A wire network of seven cells at flux 1/10 per square

· 1 · 2 ·
3 1 4 2 5
6 6 6 7 ·

Equal digits mark the unit squares of one cell, and thin wires follow the cells' outlines. With f = 1/10 flux quanta per square, bound the lowest eigenvalue λ of (−i d/ds − a)², where a is the vector potential along a wire and junctions are Kirchhoff. In a superconductor, λ sets the Little–Parks shift of Tc.

Bounds are rounded outwards (lower ones down, upper ones up). Percentages come from the printed bounds.

From the picture's lower left corner, the junctions are at A(1, 2), B(2, 2), C(3, 2), D(4, 2), E(0, 1), F(1, 1), G(2, 1), H(3, 1), I(4, 1), J(3, 0). A ring of length P whose flux is δ from an integer costs at least (2πδ/P)². Share out each wire's kinetic energy among rings:

cells enclosed | wires | P | flux | level | share | share×level ≥
3 | AE AF EF | 4 | 1/10 | π²/400 | 1/4 | 0.0061
5 | DI DI′ | 4 | 1/10 | π²/400 | 1/2 | 0.0123
1, 3 | AB AE BG EF FG | 8 | 3/10 | 9π²/1600 | 1/4 | 0.0138
2, 7 | CD CH DI HJ IJ | 8 | 3/10 | 9π²/1600 | 1/4 | 0.0138
1, 2, 4 | AB AF BC CD DI FG GH HI | 12 | 1/2 | π²/144 | 1/4 | 0.0171
1, 3, 6 | AB AE BG EJ GH HJ | 12 | 3/5 | π²/225 | 1/4 | 0.0109
1, 4, 6 | AB AF BC CH EF EJ HJ | 12 | 3/5 | π²/225 | 1/4 | 0.0109
2, 4, 5 | BC BG CD DI′ GH HI | 10 | 2/5 | 4π²/625 | 1/4 | 0.0157
2, 5, 7 | CD CH DI′ HJ IJ | 10 | 2/5 | 4π²/625 | 1/4 | 0.0157
3, 6, 7 | AE AF EJ FG GH HI IJ | 12 | 1/2 | π²/144 | 1/4 | 0.0171
4, 6, 7 | BC BG CH EF EJ FG HI IJ | 12 | 1/2 | π²/144 | 1/4 | 0.0171

No wire's shares may exceed 1 in all, and each wire collects share×level from every ring through it. The phase θ is for later.

wire | cells beside it | ℓ | θ = 2πf∫x dy | share used | cost per probability
AB | 1 | 3 | −π/5 | 1 | 0.0138 + 0.0171 + 0.0109 + 0.0109 = 0.0527
AE | 3 | 2 | 0 | 1 | 0.0061 + 0.0138 + 0.0109 + 0.0171 = 0.0479
AF | 1, 3 | 1 | −π/5 | 1 | 0.0061 + 0.0171 + 0.0109 + 0.0171 = 0.0512
BC | 4 | 1 | 0 | 1 | 0.0171 + 0.0109 + 0.0157 + 0.0171 = 0.0608
BG | 1, 4 | 1 | −2π/5 | 1 | 0.0138 + 0.0109 + 0.0157 + 0.0171 = 0.0575
CD | 2 | 3 | −π/5 | 1 | 0.0138 + 0.0171 + 0.0157 + 0.0157 = 0.0623
CH | 2, 4 | 1 | −3π/5 | 1 | 0.0138 + 0.0109 + 0.0157 + 0.0171 = 0.0575
DI | 2, 5 | 1 | −4π/5 | 1 | 0.0123 + 0.0138 + 0.0171 = 0.0432
DI′ | 5 | 3 | −π | 1 | 0.0123 + 0.0157 + 0.0157 = 0.0437
EF | 3, 6 | 1 | 0 | 1 | 0.0061 + 0.0138 + 0.0109 + 0.0171 = 0.0479
EJ | 6 | 4 | 0 | 1 | 0.0109 + 0.0109 + 0.0171 + 0.0171 = 0.0560
FG | 1, 6 | 1 | 0 | 1 | 0.0138 + 0.0171 + 0.0171 + 0.0171 = 0.0651
GH | 4, 6 | 1 | 0 | 1 | 0.0171 + 0.0109 + 0.0157 + 0.0171 = 0.0608
HI | 2, 7 | 1 | 0 | 1 | 0.0171 + 0.0157 + 0.0171 + 0.0171 = 0.0670
HJ | 6, 7 | 1 | −3π/5 | 1 | 0.0138 + 0.0109 + 0.0109 + 0.0157 = 0.0513
IJ | 7 | 2 | −4π/5 | 1 | 0.0138 + 0.0157 + 0.0171 + 0.0171 = 0.0637

The cheapest wire bounds the whole, so λ ≥ 0.0432, set by DI. From above, London's trial state has constant modulus. If its phase winds (0, 0, 0, 0, 0, 0, 0) times around the cells, its loop currents 2πj obey Kirchhoff's equations, with lengths as resistances and winding − flux as the source:

6j₁ − j₃ − j₄ − j₆ = −1/5
6j₂ − j₄ − j₅ − j₇ = −1/5
−j₁ + 4j₃ − j₆ = −1/10
−j₁ − j₂ + 4j₄ − j₆ = −1/10
−j₂ + 4j₅ = −1/10
−j₁ − j₃ − j₄ + 8j₆ − j₇ = −3/10
−j₂ − j₆ + 4j₇ = −1/10

Thus j ≈ (−0.06736, −0.06225, −0.05933, −0.07489, −0.04056, −0.06995, −0.05805), and Σj×(right side) ≈ 0.07019. Times 4π², over the total length 27, this gives λ ≤ 0.1027. The windings (0, 0, 0, 0, 0, 1, 0) give the next-lowest value, 0.1138.

Solving on each wire gives an exact count. The levels below k² number Σ⌊kℓ/π⌋ plus the negative pivots of the Hermitian matrix with diagonal Σ cot kℓ and off-diagonals −Σexp(iθ)/sin kℓ.

Here every kℓ is below π, so only the pivots count.

k | pivots, A to J | count
0.3011 | 5.46, 6.93, 5.59, 4.51, 4.46, 3.20, 3.53, 5.57, 2.08, 0.0023 | 0
0.3012 | 5.46, 6.93, 5.59, 4.50, 4.45, 3.20, 3.53, 5.56, 2.08, −0.0026 | 1

The count gives 0.090661 ≤ λ ≤ 0.090722. The rings reach 48% of that upper bound, and London's exceeds it by 13%.

The three methods at this and other fields:

flux f | rings' bound, best shares | λ | London's bound | windings
1/20 | 0.0146 | 0.0252 to 0.0253 | 0.0257 | (0, 0, 0, 0, 0, 0, 0)
1/10 | 0.0448 | 0.090661 to 0.090722 | 0.103 | (0, 0, 0, 0, 0, 0, 0)
1/5 | 0.0634 | 0.147 to 0.148 | 0.182 | (0, 1, 0, 0, 0, 1, 0)
3/10 | 0.0644 | 0.139 to 0.140 | 0.159 | (1, 1, 0, 0, 0, 1, 0)
2/5 | 0.0479 | 0.217 to 0.218 | 0.289 | (1, 1, 0, 0, 0, 2, 0)
1/2 | 0.107 | 0.253 to 0.254 | 0.388 | (1, 1, 0, 0, 1, 2, 0)